Temple and Schur bounds for Cu₅ as an edge-capped square

All 5 sites are Cu²⁺ (s = 1/2). H = Σ J Sᵢ·Sⱼ over 6 bonds (model values, cm⁻¹):
J = 100 on 1–5, 2–5
J = 50 on 3–4
J = 20 on 1–2, 1–4, 2–3
Bound E(S), the lowest energy of total spin S, and find the ground state's spin.

Bounds are rounded outwards (lower ones down, upper ones up), and the squared elements w and the terms of Schur's sum are rounded up. Errors and differences come from the printed numbers.

With S(…) summing spins, H is H₀ = 20 S₁·S₂ + 100 S(1,2)·S₅ + 50 S₃·S₄ plus V = 20 S₁·S₄ + 20 S₂·S₃. If S(1,2), S(1,2,5) and S(3,4) have spins a, b and c, H₀ has Kambe's levels ε = −40 a(a+1) + 50 b(b+1) + 25 c(c+1) − 90. Piece by piece,
  20 S₁·S₄ ≥ −20×(1/2)×(1/2 + 1) = −15
  20 S₂·S₃ ≥ −20×(1/2)×(1/2 + 1) = −15
So V ≥ −15 − 15 = −30.

By Weyl, a sector's nth level is at least its nth ε − 30; ρ is this bound for n = 2. Its first Kambe state has ⟨H⟩ = η ≥ E, where each bond of V adds J × projection factors × the dot product of the groups it joins. V's squared elements w to other states follow from 6j symbols, and only nonzero ones are listed. Temple gives E ≥ η − Σw/(ρ − η) if η < ρ. The Schur complement gives E ≥ L if L < ρ and Σ w/(ε − 30 − L) ≤ η − L.

S = 1/2, 5 multiplets: (a, b, c) = (1, 1/2, 0) at ε = −132.5, (1, 1/2, 1) at −82.5, (0, 1/2, 0) at −52.5, (0, 1/2, 1) at −2.5, …
  η = −132.5 + 0 + 0 = −132.5, and ρ = −112.5.
  To (0, 1/2, 1) at −2.5: w = (20 + 20)²×1/16 = 100
  Temple: E ≥ −132.5 − 100/20 ≥ −137.500.
  Schur: L = −133.491 works, as 100/100.991 ≤ 0.9902 ≤ 0.991.

S = 3/2, 4 multiplets: (a, b, c) = (1, 1/2, 1) at ε = −82.5, (0, 1/2, 1) at −2.5, (1, 3/2, 0) at 17.5, (1, 3/2, 1) at 67.5.
  η = −82.5 + 20×(2/3)×(1/2)×(1/2) + 20×(2/3)×(1/2)×(1/2) = −455/6, between −75.8334 and −75.8333, and ρ = −32.5.
  To (1, 3/2, 1) at 67.5: w = (20 + 20)²×5/144 < 55.56
  Temple: E ≥ −75.8334 − 55.56/43.3333 ≥ −77.116.
  Schur: L = −76.322 works, as 55.56/113.822 ≤ 0.4882 ≤ 0.4886.

Diagonalization certifies −133.26474 ≤ E(1/2) ≤ −133.26473. Errors from that upper end, relative to η − E ≈ −132.5 + 133.26473 = 0.76473, with Schur and Ritz keeping the lowest Kambe states exactly:
  Weyl: ≥ −162.5 (3823%)
  Temple: ≥ −137.500 (554%)
  1 to 3 states: ≥ −133.491 (30%), ≤ −132.5 (100%)
  4 states: ≥ −133.26474 (<0.01%), ≤ −133.26473 (<0.01%)

For other spins Weyl gives E(5/2) ≥ 37.5 from (1, 3/2, 1). So S = 1/2 is lowest, by between −76.322 + 133.26473 = 56.94273 and −75.8333 + 133.26474 = 57.43144 cm⁻¹.